Relaxation rate of a kinetically constrained spin chain

In equilibrium the sites of an infinite chain independently hold 0 or 1, with probabilities 1/4 and 3/4. Site i is redrawn at rate 1 in the surroundings 0·00, 0·01, 0·11, 1·10, 1·11 (the dot is site i), and is frozen otherwise. Bound the generator's gap Δ.

All bounds are rounded outwards (lower ones down, upper ones up). The percentage width comes from the printed bounds, as does the percentage after “at least”, which is rounded down.

Minus the generator is H = Σhᵢ, where hᵢ = g(1 − average over site i), and the rate g depends on the context, which is written with a dot for that site. A site with 11 on its right is always mobile, so that string can spread to free any site, and only constants are invariant.

On 2 free sites (in parentheses) between fixed ones, the nonzero blocks of H are
0(00,01,10)00 (and 1 more with this spectrum): [[6,−3,−3], [−1,1,0], [−1,0,1]]/4, eigenvalues 0, 1/4, 7/4
0(00,01,10,11)10 (and 1 more with this spectrum): [[3,0,−3,0], [0,3,0,−3], [−1,0,4,−3], [0,−1,−1,2]]/4, eigenvalues 0, 1/2, 1, 3/2
0(00,01,10,11)11: [[6,−3,−3,0], [−1,4,0,−3], [−1,0,4,−3], [0,−1,−1,2]]/4, eigenvalues 0, 1 (×2), 2
1(00,01,11)00 (and 1 more with this spectrum): [[3,−3,0], [−1,4,−3], [0,−1,1]]/4, characteristic polynomial x(16x² − 32x + 13), eigenvalues 0, (4 − √3)/4, (4 + √3)/4
1(01,10,11)10: [[3,0,−3], [0,3,−3], [−1,−1,2]]/4, eigenvalues 0, 3/4, 5/4

On 3 free sites, the slowest blocks of H are
0(000,001,010,011,100,101,111)00 (and 1 more with this spectrum): [[9,−3,−3,0,−3,0,0], [−1,4,0,0,0,−3,0], [−1,0,1,0,0,0,0], [0,0,0,3,0,0,−3], [−1,0,0,0,4,−3,0], [0,−1,0,0,−1,5,−3], [0,0,0,−1,0,−1,2]]/4, characteristic polynomial x(x − 1)(512x⁵ − 3072x⁴ + 6368x³ − 5472x² + 1820x − 165), eigenvalues 0, 0.142, 0.488, 1, 1.03, …
0(000,001,010,011,100,101,110,111)10: [[6,0,−3,0,−3,0,0,0], [0,6,0,−3,0,−3,0,0], [−1,0,4,−3,0,0,0,0], [0,−1,−1,5,0,0,0,−3], [−1,0,0,0,1,0,0,0], [0,−1,0,0,0,4,0,−3], [0,0,0,0,0,0,3,−3], [0,0,0,−1,0,−1,−1,3]]/4, eigenvalues 0, 0.0972, 0.585, 0.762, 1.24, …
1(000,001,010,110)00 (and 1 more with this spectrum): [[6,−3,−3,0], [−1,1,0,0], [−1,0,4,−3], [0,0,−1,1]]/4, characteristic polynomial x(x − 1)(4x² − 8x + 1), eigenvalues 0, (2 − √3)/2, 1, (2 + √3)/2

Upper bounds. A test function Σₓe^(ikx)uₓ gives Δ ≤ f/S, its Dirichlet form over its variance, per site. Below, [w] is 1 where the string w occurs and 0 elsewhere. For u = [10] at k = π, f sums probability × rate × |change|² over one direction of each move that contributes: 0(1→0)0 3/64 × 1/4 × 1; 1(1→0)1 27/64 × 1/4 × 1. S is the Fourier sum of the covariances at all distances, and both come from unrounded values. The best few distinct bounds from each length of string, with k the best multiple of π/2 or π/3 for each u:
u | mean | covariance at distance 0, 1, … | k | S | f | Δ ≤
[0] | 1/4 | 3/16 | 0 | 3/16 | 147/1024 | 49/64
[00] | 1/16 | 15/256, 3/256 | π | 9/256 | 27/1024 | 3/4
[10] | 3/16 | 39/256, −9/256 | π | 57/256 | 15/128 | 10/19
[100] | 3/64 | 183/4096, −9/4096, −9/4096 | π | 183/4096 | 111/4096 | 37/61
[110] | 9/64 | 495/4096, −81/4096, −81/4096 | π | 495/4096 | 135/2048 | 6/11
[1100] | 9/256 | 0.0339, −81/65536, −81/65536, −81/65536 | π | 2385/65536 | 459/16384 | 204/265
[10010] | 9/1024 | 0.00871, −0.0000772, −0.0000772, 0.000335, … | 2π/3 | 315/32768 | 1035/131072 | 23/28
[100100] | 9/4096 | 0.00219, −4.83×10⁻⁶, −4.83×10⁻⁶, 0.0000982, … | 2π/3 | 0.002408 | 0.002082 | 0.865
Optimizing u on 2, 3, 7, 9 sites (2, 4, 64, 256 parameters, 0.7 s) gives Δ ≤ 0.433, 0.318, 0.2378, 0.2347 at k = π.

Lower bounds. Let εₘ be the least nonzero level of m consecutive terms with the worst fixed boundary. Terms more than 2 apart commute, so their products are ≥ 0, and ‖h‖ ≤ 1. Squaring the block and adding its translates, as Knabe did, then gives Δ ≥ (mεₘ − 2²)/(m − 2), which no length below makes positive. More flexibly, a semidefinite program makes Σᵢⱼhᵢhⱼ/(m − |i − j|) − γΣhᵢ/m + Y⊗1 − 1⊗Y ≥ 0 on the block, where Y acts on the excited states of m − 1 terms, within each class of strings that they connect. Over all translates Y cancels and only distant products are missing, so H² ≥ γH and Δ ≥ γ.
m | largest matrix | εₘ ≥ | that boundary | unknowns in Y | γ | seconds
3 | 8 | 0.0972 | 0…10 | 33 | fails (≈ −0.20) | 0.04
4 | 16 | 0.0187 | 0…00 | 171 | fails (≈ −0.082) | 0.07
5 | 32 | 0.00570 | 1…00 | 835 | 0.0309 | 0.5
6 | 64 | 0.00638 | 1…00 | 3968 | 0.2303 | 18
7 | 128 | 0.00658 | 1…00 | – | not run | 0.09
8 | 256 | 0.00667 | 1…00 | – | not run | 0.5

What mattered at m = 5. Each version of that inequality is limited by a worst block state (uncertified), whose products at distance 0, 1, … add up to about the best γ, in units of its energy. With Y = 0 it has 4, 28, 31, 30, 7% of its energy on successive terms (averaged over degenerate states), whereas Y forces equal shares.
version | % of its energy in the leading contexts | products by distance | γ
Y = 0 | 0·00: 34, 0·01: 29, 1·10: 26, 0·11: 9, the rest: 2 | 1.000, −1.099, −0.178, 0.014, 0.002 | none
no products beyond distance 2 | 0·00: 44, 0·01: 29, 1·10: 23, 0·11: 3, the rest: 1 | 1.000, −1.099, −0.027 | none
full | 0·00: 41, 0·01: 28, 1·10: 23, 0·11: 6, the rest: 2 | 1.0000, −1.0656, −0.0385, 0.0829, 0.0523 | 0.0309

So 0.2303 ≤ Δ ≤ 0.2347, a width of 1.9% of the upper bound. The level ε₈ ≤ 0.00668, with <1, 1, 3, 11, 29, 31, 19, 6% of its energy on successive terms (averaged over its degenerate states), lies at least 97% below Δ: the ends put it inside the bulk gap.